Ground state of 11 particles with the logarithmic repulsion −ln r in a 2D harmonic trap

11 identical classical particles move in 2 dimensions, each with the energy U = ρ²/2 at distance ρ from the centre. Each of the 55 pairs adds v = −ln r, with r the straight-line distance. Enclose the lowest energy E₀ over all configurations.

Bounds, including the cost of any other n, are rounded outwards (lower ones down, upper ones up). Gaps come from the printed bounds.

The tangent in r² at r = 3.32 gives v ≥ −0.69997 − 0.045363r² (rounded outwards). As Σ_pairs r² ≤ 11 Σρ², each particle is left with U − 0.498993ρ² ≥ 0, and E₀ ≥ −38.50. A regular 11-gon at ρ = 2.24 has the distances 1.262, 2.422, 3.386, 4.075, 4.434. Unrounded, they give v = −0.2328, −0.8846, −1.220, −1.405, −1.489, with U = 2.5088, so E₀ ≤ −29.94.

The best of 600 numerical descents (one mirror line), with its particles grouped by ρ, and with distances and energies from the unrounded positions:
particles | ρ | azimuths φ (°) | nearest r | ΣU | Σv within
3 | 1.01 to 1.03 | 61 180 299 | 1.62 to 1.65 | 1.57349 | −1.71940
8 | 2.45 to 2.63 | 0 44 91 134 180 226 269 316 | 1.62 to 1.88 | 25.92651 | −34.47420
Pairs between rows add −22.46129. The total, verified and rounded up, gives E₀ ≤ −31.1548.

Let K(x, x′) = Σ_m K_m(ρ, ρ′) cos m(φ − φ′). If each K_m is a positive semidefinite form in a few functions of ρ, then Σ_ij K, with i = j included, is a sum of squares. Subtracting it and sharing the one-body terms among the pairs gives E₀ ≥ 55 min [v − 2K(x, x′) + W(x) + W(x′)] with W = [U − K(x, x)]/10. With functions adapted to the trial configuration above, a semidefinite program picks K at sampled positions, and the minimum is then bounded rigorously on small cells, and far out by the growth of U. Its dual, the relaxed optimum, is a pair distribution that no configuration need have. The table gives its (uncertified) particle count and mean ρ in zones cut midway between the rows above. Gaps are relative to 11a|v′(a)| = 11.0, with a = 1.65 the median nearest distance.
functions for m = 0, 1, … | relaxed optimum | lower bound | gap | seconds
3 1 1 | 1.88 at 1.22, 9.12 at 2.37 | −33.82 | 24% | 5.4
4 2 1 1 1 | 1.11 at 1.35, 9.89 at 2.17 | −31.764 | 5.5% | 7.3
5 3 3 2 2 1 1 | 2.87 at 1.05, 8.13 at 2.52 | −31.2199 | 0.59% | 9.2
6 5 4 4 3 3 2 2 1 1 1 | 2.66 at 0.95, 8.34 at 2.51 | −31.1687 | 0.13% | 8.9
8 6 6 5 5 5 4 4 3 3 2 2 2 1 1 1 | 2.68 at 0.95, 8.32 at 2.51 | −31.1633 | 0.077% | 12

A harmonic costs nothing on a thin ring where its own sum vanishes. On the trial's largest row, the unrounded angles give Σ_ij cos m(φ − φ′) = 1×10⁻⁵, 0.002, 0.1, 6×10⁻⁶, 0.27, 0.01, 0.002, 62.53, 0.0001, 0.07, 1.4, 0.0005, 1.7, 0.02 for m = 1 to 14. Of the best kernel's gap of 0.0085 (with shares from unrounded values), 35% is the trial's Σ_ij K, led by m = 0 (10%), m = 6 (8%) and m = 5 (7%). Passing from sampled positions to whole cells loses 32%, and the rest is pairs above the minimum.

The number n of particles with ρ < 1.75 is 3 in the trial and 2.68 in the best kernel's relaxed optimum. Once n is fixed, pairs with two, one or no particles there can have separate minima. For n = 3 a new kernel gives 3 × (−0.5581044) + 24 × (−0.5651751) + 28 × (−0.5685839) ≥ −31.1589. One more kernel is made for n = 0 to 2 together and one for n = 4 to 11 together (39 s in all), and each n takes the best bound from any kernel, the earlier ones included:
n | E, at least
0 | −31.0075
1 | −31.0579
2 | −31.1376
3 | −31.1589
4 | −31.0784
5 | −30.9922
6 to 11 | −30.9161
Every ground state thus has n = 3, and any other n costs at least 0.017 more. In all, −31.1589 ≤ E₀ ≤ −31.1548, a gap of 0.037% against the tangent's 67%.